Two qubits with XX coupling, and one mode with tilted coupling

With Pauli matrices X, Y, Z and an untruncated oscillator a, in units of a's quantum,
H = 0.5Z₁ + Z₂ + X₁X₂ + a†a + (0.8X₁ + 0.4(Z₁ + X₂) + 0.2Z₂)(a + a†).
Bound the ground energy E from below, by sums of squares and by constraints on the ground state's moments.

Bounds are rounded outwards (lower ones down, upper ones up). Gaps and percentages come from the printed numbers, unless stated otherwise.

H is real. A Ritz state with up to 16 quanta gives E ≤ −2.58190780, which is S ≈ 0.779 below the uncoupled level at −1.803. Dropping the square A†A with A = 0.8X₁ + 0.4(Z₁ + X₂) + 0.2Z₂ + a leaves −1 + 0.5Z₁ + Z₂ + 0.36X₁X₂ − 0.32(X₁Z₂ + Z₁X₂) − 0.16Z₁Z₂, so E ≥ −2.8208, a gap of 0.31 S.

Any other squares A†A may be dropped too, if what remains acts on the qubits alone. Letting A combine a, a† and qubit operators of the same symmetry gives −2.5876, closing 98% of that gap. Further terms in A, the best pair first, with the runners-up in brackets:
X₁a and X₁a†: −2.5830, 99.5% closed (in their place, the pair with X₁X₂a would reach about −2.5838 and that with X₂a −2.5845).
iY₁X₂a and iY₁X₂a†: −2.58219, 99.9% closed (in their place, the pair with Z₁X₂a would reach about −2.58219 and that with Y₁Y₂a −2.58244).

Pruned and rounded, such a certificate is H = R + Σ Qᵢⱼvᵢ†vⱼ, with Q positive semidefinite and given by its lower triangle:
v = (X₁, Z₁, X₂, iY₂, Z₂, X₁X₂, iX₁Y₂, iY₁Z₂, a, a†),
Q = [0.743; 0.291, 0.172; 0.374, 0.145, 0.191; −0.136, −0.021, −0.07, 0.046; 0.131, 0.089, 0.064, −0.002, 0.051; −0.142, 0.043, −0.076, 0.084, 0.043, 0.206; 0.362, 0.055, 0.186, −0.117, 0.005, −0.224, 0.314; 0.277, 0.042, 0.143, −0.09, 0.004, −0.172, 0.239, 0.185; 0.683, 0.4, 0.339, −0.048, 0.21, 0.104, 0.128, 0.098, 0.942; 0.117, 0, 0.061, −0.048, −0.01, −0.104, 0.128, 0.098, 0, 0.058].
Expanding reproduces H's terms with oscillators, here up to adjoints:
X₁a: 0.683 + 0.117 = 0.8
Z₁a: 0.4
X₂a: 0.339 + 0.061 = 0.4
Z₂a: 0.21 − 0.01 = 0.2
a†a: 0.942 + 0.058 = 1
iY₂a: 0.048 − 0.048 = 0
X₁X₂a: 0.104 − 0.104 = 0
iX₁Y₂a: −0.128 + 0.128 = 0
iY₁Z₂a: −0.098 + 0.098 = 0
What remains is R = −1.966 + 0.386X₁ + 0.5Z₁ + 0.288X₂ + 0.412Z₂ + 0.242X₁X₂ + 0.194X₁Z₂ − 0.176Y₁Y₂ + 0.188Z₁X₂ + 0.376Z₁Z₂, whose lowest eigenvalue gives E ≥ −2.627. This short version closes 81% of the first gap.

Allowing every A that is linear in the oscillator is the same as minimizing ⟨H⟩ over moments of degree 2 with all ⟨A†A⟩ ≥ 0, and gives −2.5819141. An eigenstate also has ⟨[H, O]⟩ = 0, which that optimum violates. Of the most violated cases, these four gain most, with shares from unrounded bounds:
[H, Z₁Z₂a] = −0.2Z₁ − 0.4Z₂ − 0.8iY₁Z₂ − 0.4iZ₁Y₂ − Z₁Z₂a − 1.6i(Y₁Z₂a² + Y₁Z₂a†a) − 0.8i(Z₁Y₂a² + Z₁Y₂a†a) has the mean −2.5e-4. Imposed alone, it closes under 1% of what is left.
[H, Z₁a] = −0.4 − 0.8iY₁ − 0.4Z₁X₂ − 0.2Z₁Z₂ − Z₁a − 2iY₁X₂a − 1.6i(Y₁a² + Y₁a†a) has the mean −2.3e-4. Imposed alone, it closes under 1% of what is left.
[H, Z₁X₂a] = −0.4(Z₁ + X₂) − 0.8iY₁X₂ + 0.2iZ₁Y₂ − 2iY₁a − Z₁X₂a + 2iZ₁Y₂a − 1.6i(Y₁X₂a² + Y₁X₂a†a) + 0.4i(Z₁Y₂a² + Z₁Y₂a†a) has the mean 2.2e-4. Imposed alone, it closes under 1% of what is left.
[H, Y₁Y₂a] = −0.4i(X₁Y₂ − Y₁Z₂) − 0.2iY₁X₂ + 0.8iZ₁Y₂ − iX₁Y₂a − 2iY₁X₂a − Y₁Y₂a − 0.8i(X₁Y₂a² + X₁Y₂a†a − Y₁Z₂a² − Y₁Z₂a†a) − 0.4i(Y₁X₂a² + Y₁X₂a†a) + 1.6i(Z₁Y₂a² + Z₁Y₂a†a) has the mean 2.1e-4. Imposed alone, it closes under 1% of what is left.
A ground state has ⟨O†[H, O]⟩ ≥ 0 as well, since O cannot lower its energy. One case limits the fourth moment:
O = a²: ⟨1.6X₁a†²a + 0.8(Z₁a†²a + X₂a†²a) + 0.4Z₂a†²a + 2a†²a²⟩ ≤ 0.

In the table O runs over the products whose commutator fits the degree, and ⟨Oᵢ†[H, Oⱼ]⟩ is a positive matrix.
constraints | moments | lower bound | gap/S | time
degree 2: squares | 51 | −2.5819141 | 8.1e-6 | 10 ms
and [H, O] | 51 | −2.5819107 | 3.7e-6 | 10 ms
and O†[H, O] | 51 | −2.5819107 | 3.7e-6 | 30 ms
degree 4: squares alone | 125 | −2.5819141 | 8.1e-6 | 20 ms
and O†[H, O] for O = a² | 125 | −2.5819114 | 4.6e-6 | 30 ms
and [H, O] | 125 | −2.5819093 | 1.9e-6 | 40 ms
and O†[H, O] | 125 | −2.58190855* | 9.6e-7 | 0.2 s
*Proved, but the solver was too inaccurate to tell whether these constraints give more.
Squares of degree 4 alone gain nothing, as their quartic terms cannot cancel. The solver's residuals are bounded with the ground state's ‖aᵏψ‖ ≤ 1.8ᵏ, which follows from taking those powers for O. Maximizing ⟨H⟩ under the last row's constraints gives E ≤ −2.5819070 with no trial state.

With ⟨H⟩ held below the Ritz bound, the sixth row encloses these moments of the equal mixture of ground states:
moment | first row's optimum (uncertified) | proved
⟨Z₁⟩ | −0.694 | [−0.6938, −0.6937]
⟨Z₂⟩ | −0.957 | [−0.9574, −0.9573]
⟨X₁X₂⟩ | −0.106 | [−0.1064, −0.1063]
⟨X₁a⟩ | −0.743 | [−0.7429, −0.7428]
⟨Z₁a⟩ | −0.687 | [−0.6870, −0.6869]
⟨X₂a⟩ | −0.144 | [−0.1439, −0.1437]
⟨Z₂a⟩ | −0.992 | [−0.9917, −0.9916]
⟨a²⟩ | 1.125 | [1.1249, 1.1250]
⟨a†a⟩ | 1.079 | [1.0786, 1.0787]